The transverse-field Ising model on a ring of 10 with second-neighbour bonds, at Γ = 3

With Pauli matrices on 10 sites, H = C − Γ Σ Xᵢ and C = Σ J ZᵢZⱼ over 20 bonds:
J = 1 on 1–3, 1–9, 2–4, 2–10, 3–5, 4–6, 5–7, 6–8, 7–9, 8–10
J = −1 on 1–2, 1–10, 2–3, 3–4, 4–5, 5–6, 6–7, 7–8, 8–9, 9–10
Bound the lowest energy E₀.

Bounds are rounded outwards (lower ones down, upper ones up), and the values g(b) are rounded down before they are summed. Errors come from the printed bounds.

C is least, −8, in 50 configurations, such as {1,2,6,7} down, which frustrates 1–10, 2–3, 3–5, 5–6, 7–8, 8–10. So −8 − 10×3 = −38 ≤ E₀ ≤ −30, the energy with every X = 1. Give each site half of its bonds' energy, of size at most ½Σ|J|. Xᵢ anticommutes with that, so E₀ ≥ −10×√(3² + 2²) ≥ −36.056. That ignores frustration. Sharing out only 0.65C, and bounding the rest by C's minimum, E₀ ≥ −0.35×8 − 10×√(3² + 1.3²) ≥ −35.496.

No off-diagonal element is positive, so E₀ ≥ min Hψ/ψ over configurations, for any ψ > 0 (Barta). Take ψ = r^(C/2) with r = 0.87. If flipping site i raises C by 2bᵢ, then Hψ/ψ = Σ g(bᵢ) with g(b) = −b/2 − 3×0.87ᵇ, which is at least −3.719 at b = 4, −3.271 at 2, −3 at 0, −2.964 at −2, −3.237 at −4. The worst configuration at each value of C:
C | configurations | down spins of the worst | Hψ/ψ
−8 | 50 | {1,2,6,7} | 2g(4) + 4g(2) + 4g(0) ≥ −32.522
−4 | 320 | {1,2,3,7} | 3g(4) + 5g(0) + 2g(−2) ≥ −32.085
0 | 372 | {1,2,5,7} | g(4) + 3g(2) + 2g(0) + 3g(−2) + g(−4) ≥ −31.661
4 | 170 | {1,2,3,5,7} | 2g(4) + 2g(0) + 4g(−2) + 2g(−4) ≥ −31.768
8 | 90 | {1,2,4,6,8} | 2g(2) + 2g(0) + 2g(−2) + 4g(−4) ≥ −31.418
12 | 20 | {1,3,5,7} | g(4) + 4g(−2) + 5g(−4) ≥ −31.76
20 | 2 | {1,3,5,7,9} | 10g(−4) ≥ −32.37
So Barta's bound is E₀ ≥ −32.522.

The eigenvector certifies −31.37630 ≤ E₀ ≤ −31.37629. It has mean X ≈ 0.96, and weight ≈ 0.15 on the 50 minima of C. Optimized Barta and Rayleigh bounds, with sizes counted after symmetry, and errors from that upper end relative to the 1.37629 that it gains below −30:
  log ψ ∝ C (1 parameter): −32.500 (82%) and −31.356 (1.5%)
  a weight per bond (2 parameters): −32.223 (62%) and −31.359 (1.3%)
  + ZᵢZⱼ at distance 2 (4 parameters): −31.615 (17%) and −31.3751 (0.086%)
  + all ZᵢZⱼ (5 parameters): −31.474 (7.1%) and −31.37613 (0.012%)
  + any function of each bᵢ (7 parameters): −31.401 (1.8%) and −31.37627 (<0.01%)
Minimizing ⟨H⟩ subject only to ⟨O†O⟩ ≥ 0 needs no enumeration. It gives −31.418 (3.0%; 16 moments) with O spanned by 1 and single Paulis, −31.418 (3.0%; 35 moments) with bond ZZ too and −31.3774 (0.081%; 221 moments, 0.5 s) with all bond strings.

The two simple lower bounds at other fields, each retuned, with wC shared out among the sites and the rest bounded by C's minimum:
Γ | w | anticommutation ≥ | r | Barta ≥ | E₀ ≤
0.25 | 0.05 | −10.30 | 0.541 | −9.34 | −8.99
1 | 0.2 | −17.18 | 0.733 | −14.73 | −13.43
10 | 1 | −101.99 | 0.9537 | −100.93 | −100.46